Order of two Bloch levels at M in a tetragonal lattice with space group P4/m

A particle in the infinite continuum has H = −∇² + V, with

V = −C₁ − 0.4 C₂
C₁ = cos x cos y cos z
C₂ = cos(2x − y) + cos(x + 2y)

The coordinates are the phases bᵢ·r of the cell's reciprocal basis, so ∇² = ∂x² + ∂y² + 0.75∂z², with energies in units of ħ²b₁²/2m. Reciprocal vectors G = (h, j, l) have integer entries, and |G|² = h² + j² + 0.75l².

At Bloch vector k = (1/2, 1/2, 0), sector A is even under (x, y, z) → (−x, −y, −z) and (−y, x, −z). Sector B is even under (−x, −y, −z), and odd under (y, −x, −z). Bound their lowest levels, E_A and E_B, and Δ = E_B − E_A.

Bounds are rounded outwards (lower ones down, upper ones up), and each term in a sum's upper bound is rounded up. Percentages and bounds on Δ come from the printed numbers.

Term by term, V ≥ v = −(1×1 + 0.4×2) = −1.8.

Sector A has symmetrized waves of kinetic energy 0.5, 1.25, 2.5, …, of which nine are needed.

function | kinetic energy t | mean square
f₁ = cos(x/2) cos(y/2) | 0.5 | 1/4
f₂ = cos(x/2) cos(y/2) cos z | 1.25 | 1/8
f₃ = cos(3x/2 − y/2) + cos(x/2 + 3y/2) | 2.5 | 1
f₄ = cos(3x/2 + y/2) cos z + cos(x/2 − 3y/2) cos z | 3.25 | 1/2
f₅ = cos(3x/2 − y/2) cos z + cos(x/2 + 3y/2) cos z | 3.25 | 1/2
f₆ = cos(3x/2) cos(3y/2) | 4.5 | 1/4
f₇ = cos(3x/2) cos(3y/2) cos z | 5.25 | 1/8
f₈ = cos(5x/2 − y/2) + cos(x/2 + 5y/2) | 6.5 | 1
f₉ = cos(5x/2 − 3y/2) + cos(3x/2 + 5y/2) | 8.5 | 1

C₁f₁ = (1/4) f₂ + (1/8) f₄ + (1/8) f₅ + (1/4) f₇
C₂f₁ = (1/4) f₃ + (1/2) f₆ + (1/4) f₈ + (1/4) f₉
Vf₁ = −0.25 f₂ − 0.1 f₃ − 0.125 f₄ − 0.125 f₅ − 0.2 f₆ − 0.25 f₇ − 0.1 f₈ − 0.1 f₉

So f₁ has energy θ = 0.5, and squared couplings (after normalization) w₂ = 0.25²/2 = 0.03125, w₃ = 0.1²×4 = 0.04, w₄ = 0.125²×2 = 0.03125, w₅ = 0.125²×2 = 0.03125, w₆ = 0.2² = 0.04, w₇ = 0.25²/2 = 0.03125, w₈ = 0.1²×4 = 0.04 and w₉ = 0.1²×4 = 0.04. W = V − v is nonnegative with mean 1.8 in f₁, so Cauchy–Schwarz gives W ≥ |Wf₁⟩⟨Wf₁|/⟨f₁, Wf₁⟩ (Aronszajn). This rank-one term lifts the lowest level of −∇² + v from −1.3 to at least E, for any E between that and the next level, −0.55, at which Σ w/(t + v − E) ≤ 1.8²/(E + 1.3) − 1.8. At E = −0.57 the left side is 0.03125/0.02 + 0.04/1.27 + 0.0625/2.02 + 0.04/3.27 + 0.03125/4.02 + 0.04/5.27 + 0.04/7.27 ≤ 1.563 + 0.032 + 0.031 + 0.013 + 0.008 + 0.008 + 0.006 = 1.661 and the right is at least 2.638, so E_A ≥ −0.57. V averages 0 in f₂, so f₁ + u f₂ has energy (0.5 − 0.25 u + 0.625 u²)/(1 + 0.5 u²), and u = 0.32 gives E_A ≤ 0.47.

Sector B starts at t = 0.5, 1.25, 2.5, …, of which nine are needed.

function | t | mean square
g₁ = sin(x/2) sin(y/2) | 0.5 | 1/4
g₂ = sin(x/2) sin(y/2) cos z | 1.25 | 1/8
g₃ = cos(3x/2 − y/2) − cos(x/2 + 3y/2) | 2.5 | 1
g₄ = cos(3x/2 + y/2) cos z − cos(x/2 − 3y/2) cos z | 3.25 | 1/2
g₅ = cos(3x/2 − y/2) cos z − cos(x/2 + 3y/2) cos z | 3.25 | 1/2
g₆ = sin(3x/2) sin(3y/2) | 4.5 | 1/4
g₇ = sin(3x/2) sin(3y/2) cos z | 5.25 | 1/8
g₈ = cos(5x/2 − y/2) − cos(x/2 + 5y/2) | 6.5 | 1
g₉ = cos(5x/2 − 3y/2) − cos(3x/2 + 5y/2) | 8.5 | 1

C₁g₁ = (1/4) g₂ + (1/8) g₄ − (1/8) g₅ + (1/4) g₇
C₂g₁ = (1/4) g₃ − (1/2) g₆ − (1/4) g₈ + (1/4) g₉
Vg₁ = −0.25 g₂ − 0.1 g₃ − 0.125 g₄ + 0.125 g₅ + 0.2 g₆ − 0.25 g₇ + 0.1 g₈ − 0.1 g₉

Here θ = 0.5, and w₂ = 0.25²/2 = 0.03125, w₃ = 0.1²×4 = 0.04, w₄ = 0.125²×2 = 0.03125, w₅ = 0.125²×2 = 0.03125, w₆ = 0.2² = 0.04, w₇ = 0.25²/2 = 0.03125, w₈ = 0.1²×4 = 0.04 and w₉ = 0.1²×4 = 0.04. Now W has mean 1.8, and E = −0.57 lies between −1.3 and −0.55. The sum is 0.03125/0.02 + 0.04/1.27 + 0.0625/2.02 + 0.04/3.27 + 0.03125/4.02 + 0.04/5.27 + 0.04/7.27 ≤ 1.563 + 0.032 + 0.031 + 0.013 + 0.008 + 0.008 + 0.006 = 1.661, against 1.8²/0.73 − 1.8 ≥ 2.638, so E_B ≥ −0.57. V averages 0 in g₂, so g₁ + u g₂ has energy (0.5 − 0.25 u + 0.625 u²)/(1 + 0.5 u²), and u = 0.32 gives E_B ≤ 0.47.

So far −1.04 ≤ Δ ≤ 1.04, which leaves the order open. Now let P project on a sector's n functions of least kinetic energy, listed above or not. Ritz's upper bound ignores the rest. Schur's lower bound keeps the couplings to them, but lowers V to −1.8 among them. Aronszajn's lowers W = V + 1.8 ≥ 0 to WP(PWP)⁻¹PW, and also bounds the second level, which Temple's inequality needs.

sector | n | Ritz (upper) | Schur | Aronszajn | Temple | (upper − best lower)/splitting | time
A | 1 | 0.50 | −0.59 | −0.57 | no bound | 2063% | 5 ms
A | 4 | 0.44 | 0.29 | 0.31 | 0.02 | 251% | 5 ms
A | 9 | 0.376 | 0.353 | 0.354 | 0.234 | 42% | 5 ms
A | 23 | 0.35953 | 0.35901 | 0.35903 | 0.35291 | 0.96% | 7 ms
A | 51 | 0.359106 | 0.359075 | 0.359075 | 0.358473 | 0.060% | 12 ms
A | 113 | 0.35907808 | 0.35907802 | 0.35907802 | 0.35907629 | 0.00012% | 30 ms
B | 1 | 0.50 | −0.59 | −0.57 | no bound | 2063% | 5 ms
B | 4 | 0.448 | 0.370 | 0.375 | 0.169 | 141% | 5 ms
B | 9 | 0.423 | 0.406 | 0.407 | 0.316 | 31% | 5 ms
B | 23 | 0.41107 | 0.41092 | 0.41092 | 0.40891 | 0.29% | 7 ms
B | 51 | 0.410957 | 0.410944 | 0.410944 | 0.410666 | 0.025% | 11 ms
B | 113 | 0.41094564 | 0.41094562 | 0.41094562 | 0.41094513 | 3.9×10⁻⁵% | 28 ms

Hence 0.05186754 ≤ Δ ≤ 0.05186762, and A is lower. Among all the levels at this k (uncertified), E_A is band 1 and E_B is band 4.

First-order perturbation theory gives Δ = 0, missing the splitting. Second order gives 0.5 − 0.03125/0.75 − 0.04/2 − 0.0625/2.75 − 0.04/4 − 0.03125/4.75 − 0.04/6 − 0.04/8 ≈ 0.3874 for A, which is provably too high, by about 55% of |Δ|. For B it gives 0.5 − 0.03125/0.75 − 0.04/2 − 0.0625/2.75 − 0.04/4 − 0.03125/4.75 − 0.04/6 − 0.04/8 ≈ 0.3874, which is provably too low, by about 45% of |Δ|.

Against E_A ≈ 0.35908, at n = 9 the Ritz value, 0.37573, is 0.01665 too high and the Schur bound, 0.35358, is 0.00550 too low. The omitted part of the state has mean kinetic energy 7.2 and mean potential −0.2 (uncertified), where the bound assumes −1.8. Giving every omitted function the least of their kinetic energies, 5.5, makes the Schur bound 0.34145, which multiplies its error by 3.2.